Counting the bound states of the well e^(−r) + 10e^(−3r/2)

In the continuum in three dimensions, H = −∇² + V(r) (ħ = 1, mass ½), with V(r) = −20(e^(−r) + 10e^(−3r/2)). For E = 0, −20 and −50, limit the number N(ℓ) of levels below E with angular momentum ℓ, and the total Σ(2ℓ + 1)N(ℓ).

Limits and their constants are rounded outwards to the digits shown (lower ones down, upper ones up), before being turned into whole counts. The tables' limits and the percentages come from the printed numbers.

In t = ln r, N(ℓ) counts the levels of −d²/dt² − q below −λ², where λ = ℓ + ½ and q = r²(E − V). At E = 0, q = 20r²(e^(−r) + 10e^(−1.5r)), which peaks at r ≈ 1.4. As q ≤ 57.68 ≤ 8.5², only ℓ ≤ 7 can count (Hardy). Each nodal interval needs its own share of ∫q₊^p dt, where q₊ = max(q, 0) (Bargmann for p = 1, otherwise Glaser–Martin–Grosse–Thirring):
∫q₊ dt = 980/9 ≈ 108.89, times 1/2, gives N ≤ 54.45/λ
∫q₊² dt = 586138/135 ≈ 4341.8, times 3/16, gives N ≤ 814.1/λ³
∫q₊⁴ dt ≈ 1.0096×10⁷, times 945/8192, gives N ≤ 1165000/λ⁷
∫√q₊ dt ≈ 21.158, times 2/π, gives N ≤ 13.47, as V is monotonic (Calogero–Cohn)
Solvable wells in t, with y ∝ r^b, give both limits. Morse's c + A(2y − y²) has ⌈(√A − √(λ² − c))/|b| − ½⌉ levels. Pöschl and Teller's c + Ay/(1 + y)² has ⌈(√(A + b²/4) − 2√(λ² − c))/b − ½⌉ levels. A negative count means none. Interval arithmetic proves:
(a) Aimed at ℓ = 5, y = (r/1.5)^(2/3) allows q ≥ −54.47 + 110(2y − y²), so N ≥ ⌈15.232 − 3√(λ² + 54.47)/2⌉.
(b) Aimed at ℓ = 0, y = (r/1.1)² allows q ≥ −3.9 + 208y/(1 + y)², so N ≥ ⌈6.728 − √(λ² + 3.9)⌉.
(c) Aimed at ℓ = 5, y = (r/1.4)² allows q ≤ 5.96 + 208y/(1 + y)², so N ≤ ⌈6.729 − √(λ² − 5.96)⌉ for λ² > 5.96.
(d) Aimed at ℓ = 0, y = (r/1.2)² allows q ≤ 0.1 + 264y/(1 + y)², so N ≤ ⌈7.640 − √(λ² − 0.1)⌉.
The table has the three integral limits that depend on λ, which are to be rounded down, and the lettered ones, which are to be rounded up. Then come the range that all the limits prove, Calogero and Cohn's included, and the true N from a validated node count.
ℓ | p=1 | p=2 | p=4 | (a) | (b) | (c) | (d) | proved | N
0 | 108.9 | 6520 | 150000000 | 4.13 | 4.69 | none | 7.26 | 5–8 | 6
1 | 36.3 | 242 | 68200 | 3.93 | 4.24 | none | 6.18 | 5–7 | 6
2 | 21.8 | 52.2 | 1910 | 3.54 | 3.54 | 6.20 | 5.17 | 4–6 | 5
3 | 15.6 | 18.99 | 182 | 2.97 | 2.70 | 4.23 | 4.16 | 3–5 | 4
4 | 12.1 | 8.94 | 31.2 | 2.26 | 1.81 | 2.95 | 3.16 | 3 | 3
5 | 9.90 | 4.90 | 7.66 | 1.42 | 0.88 | 1.81 | 2.15 | 2 | 2
6 | 8.38 | 2.97 | 2.38 | 0.48 | −0.07 | 0.71 | 1.15 | 1 | 1
7 | 7.26 | 1.93 | 0.88 | −0.56 | −1.03 | −0.36 | 0.15 | 0 | 0
The total, 139, is bracketed by 5 + 15 + 20 + 21 + 27 + 22 + 13 = 123 and 8 + 21 + 30 + 35 + 27 + 22 + 13 = 156. For ℓ ≤ 7, Bargmann alone allows 842, and all the integrals 350. Numerically, as λ rises from ½, N drops at λ ≈ 1.7354, 2.9091, 4.0175, 5.0808, 6.1103 and 7.1132. These have Σλ ≈ 26.9663 and Σλ³ ≈ 813.891, which are 50% and 99.97% of their Lieb–Thirring limits, 54.45 and 814.1.

At E = −20, q = 20r²(−1 + e^(−r) + 10e^(−1.5r)), which peaks at r ≈ 0.92 and vanishes at 1.67. As q ≤ 32.41 ≤ 6.5², only ℓ ≤ 5 can count. The integrals are about 45.501, 1026.4, 758470 and 11.788, so N ≤ 22.76/λ, 192.5/λ³, 87500/λ⁷ and 7.51.
(a) Aimed at ℓ = 4, y = r/0.92 allows q ≥ −18.82 + 51(2y − y²), so N ≥ ⌈6.641 − √(λ² + 18.82)⌉.
(b) Aimed at ℓ = 0, y = (r/0.97)^(3/2) allows q ≥ −0.39 + 32(2y − y²), so N ≥ ⌈3.271 − 2√(λ² + 0.39)/3⌉.
(c) Aimed at ℓ = 4, y = (r/0.87)³ allows q ≤ 9.13 + 96y/(1 + y)², so N ≤ ⌈2.805 − 2√(λ² − 9.13)/3⌉ for λ² > 9.13.
(d) Aimed at ℓ = 0, y = (r/0.85)² allows q ≤ 0.01 + 132y/(1 + y)², so N ≤ ⌈5.267 − √(λ² − 0.01)⌉.
ℓ | p=1 | p=2 | p=4 | (a) | (b) | (c) | (d) | proved | N
0 | 45.6 | 1540 | 11200000 | 2.27 | 2.73 | none | 4.78 | 3–5 | 3
1 | 15.2 | 57.1 | 5130 | 2.05 | 2.18 | none | 3.78 | 3–4 | 3
2 | 9.11 | 12.4 | 144 | 1.63 | 1.55 | none | 2.77 | 2–3 | 2
3 | 6.51 | 4.49 | 13.6 | 1.06 | 0.90 | 1.63 | 1.77 | 2 | 2
4 | 5.06 | 2.12 | 2.35 | 0.39 | 0.24 | 0.59 | 0.77 | 1 | 1
5 | 4.14 | 1.16 | 0.58 | −0.37 | −0.42 | −0.25 | −0.23 | 0 | 0
The total, 45, is bracketed by 3 + 9 + 10 + 14 + 9 = 45 and 5 + 12 + 15 + 14 + 9 = 55.

At E = −50, q = 10r²(−5 + 2e^(−r) + 20e^(−1.5r)), which peaks at r ≈ 0.62 and vanishes at 1.03. As q ≤ 15.25 ≤ 4.5², only ℓ ≤ 3 can count. The integrals are about 19.6163, 205.77, 33423 and 7.5328, so N ≤ 9.809/λ, 38.59/λ³, 3856/λ⁷ and 4.80.
(a) Aimed at ℓ = 2, y = (r/0.62)^(5/4) allows q ≥ −4.9 + 20(2y − y²), so N ≥ ⌈3.077 − 4√(λ² + 4.9)/5⌉.
(b) Aimed at ℓ = 0, y = (r/0.62)^(3/2) allows q ≥ −0.51 + 15(2y − y²), so N ≥ ⌈2.081 − 2√(λ² + 0.51)/3⌉.
(c) Aimed at ℓ = 2, y = (r/0.57)³ allows q ≤ 2.83 + 52y/(1 + y)², so N ≤ ⌈1.956 − 2√(λ² − 2.83)/3⌉ for λ² > 2.83.
(d) Aimed at ℓ = 0, y = (r/0.49)^(5/2) allows q ≤ 0.19 + 72y/(1 + y)², so N ≤ ⌈2.931 − 4√(λ² − 0.19)/5⌉.
ℓ | p=1 | p=2 | p=4 | (a) | (b) | (c) | (d) | proved | N
0 | 19.7 | 309 | 494000 | 1.26 | 1.49 | none | 2.74 | 2–3 | 2
1 | 6.54 | 11.5 | 226 | 0.93 | 0.97 | none | 1.79 | 1–2 | 2
2 | 3.93 | 2.47 | 6.32 | 0.40 | 0.34 | 0.73 | 0.97 | 1 | 1
3 | 2.81 | 0.91 | 0.60 | −0.24 | −0.31 | −0.09 | 0.16 | 0 | 0
The total, 13, is bracketed by 2 + 3 + 5 = 10 and 3 + 6 + 5 = 14.